Seven particles with a linear potential: the lowest level of each permutation symmetry

Seven particles of equal mass move in the three-dimensional continuum at zero total momentum, with H = Σpᵢ²/2m + Σv(rᵢⱼ) over 21 pairs and v(r) = r. Units are ħ = m = 1. Functions of their positions are sorted by Young diagrams, from the symmetric [7] to the antisymmetric [1,1,1,1,1,1,1]. Bound the bottom E of the spectrum for each diagram. Which orderings follow?

Bounds and ranges are rounded outwards (lower ends down, upper ends up). Gaps come from the printed numbers.

Pairs. At zero total momentum H is the sum over pairs of ap² + v with a = 2/7 (Hall–Post), so an even pair is above that operator's lowest even level, and an odd pair above its lowest odd one. These are at least 1.539 and 2.213. On average, even pairs outnumber odd ones by the diagram's content, Σ(column − row).
Stars. H is also half the sum, over each choice of a central particle, of the others moving independently around it in ap² + v with a = 1/6 (Lévy-Leblond). They must fill its levels as if each column of the diagram were one kind of fermion. Let Fₙ be the sum of the lowest n states; labels such as 1p count the levels within a partial wave. A column of length n then contributes [(7 − n)Fₙ + nFₙ₋₁]/2. The lowest states are at or above 1.286 (1s), 1.849 (1p ×3), 2.249 (2s) and 2.337 (1d ×5).
diagram | content | even, odd pairs | pairs: E ≥
[7] | 21 | 21, 0 | 32.31
[6,1] | 14 | 17.5, 3.5 | 34.67
[5,2] | 9 | 15, 6 | 36.36
[5,1,1] | 7 | 14, 7 | 37.03
[4,3] | 6 | 13.5, 7.5 | 37.37
[4,2,1] | 3 | 12, 9 | 38.38
[4,1,1,1] | 0 | 10.5, 10.5 | 39.39
[3,3,1] | 1 | 11, 10 | 39.05
[3,2,2] | −1 | 10, 11 | 39.73
[3,2,1,1] | −3 | 9, 12 | 40.40
[3,1,1,1,1] | −7 | 7, 14 | 41.75
[2,2,2,1] | −6 | 7.5, 13.5 | 41.41
[2,2,1,1,1] | −9 | 6, 15 | 42.42
[2,1,1,1,1,1] | −14 | 3.5, 17.5 | 44.11
[1,1,1,1,1,1,1] | −21 | 0, 21 | 46.47
Stars beat pairs for none of these; for [1,1,1,1,1,1,1] they give 3.5 F₆ ≥ 39.96.

Upper bounds come from one determinant for each column, a product that has exactly that symmetry because the columns fill nested sets of oscillator orbitals, the lowest being exp(−r²/2s), filled in the order x, y, z, xx, xy, xz, yy, …. With Q quanta, their internal kinetic energy is (Q + 9)/2s, and their potential energy is a sum of Talmi integrals Iₖ, the means of v in the densities r²ᵏ exp(−r²/2s). As v is concave in r², any tangent α + λr² lies above it, and that solvable problem bounds E from the same side (envelope theory). The gap to the best lower bound is relative to the trial state's kinetic energy.
diagram | Q | ⟨V⟩ | s | E ≤ | envelope: E ≤ | gap
[7] | 0 | 21I₀ | 0.416 | 32.44 | 34.26 | 1.2%
[6,1] | 1 | (35/2)I₀ + (7/2)I₁ | 0.431 | 34.83 | 36.75 | 1.4%
[5,2] | 2 | (59/4)I₀ + (11/2)I₁ + (3/4)I₂ | 0.444 | 37.15 | 39.16 | 6.4%
[5,1,1] | 2 | 14I₀ + 7I₁ | 0.444 | 37.20 | 39.16 | 1.4%
[4,3] | 3 | (51/4)I₀ + 6I₁ + (9/4)I₂ | 0.457 | 39.40 | 41.50 | 15%
[4,2,1] | 3 | (23/2)I₀ + (17/2)I₁ + I₂ | 0.456 | 39.49 | 41.50 | 8.4%
[4,1,1,1] | 3 | (21/2)I₀ + (21/2)I₁ | 0.455 | 39.56 | 41.50 | 1.3%
[3,3,1] | 4 | (39/4)I₀ + (17/2)I₁ + (11/4)I₂ | 0.468 | 41.71 | 43.77 | 19%
[3,2,2] | 4 | 9I₀ + 10I₁ + 2I₂ | 0.467 | 41.77 | 43.77 | 15%
[3,2,1,1] | 4 | (33/4)I₀ + (23/2)I₁ + (5/4)I₂ | 0.466 | 41.82 | 43.77 | 10%
[3,1,1,1,1] | 5 | (27/4)I₀ + (109/8)I₁ − 2I₂ + (21/8)I₃ | 0.478 | 43.90 | 45.99 | 15%
[2,2,2,1] | 5 | 6I₀ + (25/2)I₁ + (5/2)I₂ | 0.477 | 44.07 | 45.99 | 18%
[2,2,1,1,1] | 6 | (81/16)I₀ + (231/16)I₁ − (33/16)I₂ + (57/16)I₃ | 0.489 | 46.06 | 48.15 | 24%
[2,1,1,1,1,1] | 7 | (25/8)I₀ + (67/4)I₁ − (35/8)I₂ + (11/2)I₃ | 0.498 | 48.18 | 50.27 | 25%
[1,1,1,1,1,1,1] | 9 | (157/8)I₁ − (31/4)I₂ + (73/8)I₃ | 0.516 | 52.35 | 54.38 | 34%

What follows. The bounds order 85 of the 105 pairs of diagrams, through chains of these steps: [7] is below [6,1]; [6,1] is below [5,2] and [5,1,1]; [5,2] and [5,1,1] are below [4,3], [4,2,1], [4,1,1,1] and [3,3,1]; [4,3], [4,2,1] and [4,1,1,1] are below [3,2,2], [3,2,1,1], [3,1,1,1,1] and [2,2,2,1]; [3,3,1] is below [3,1,1,1,1] and [2,2,1,1,1]; [3,2,2] and [3,2,1,1] are below [2,2,1,1,1] and [2,1,1,1,1,1]; and more. Among them are [5,1,1] < [4,3] and [4,1,1,1] < [3,2,2], where neither diagram comes from the other by moving boxes downwards. The step from [7] to [6,1] costs between 2.23 and 2.52.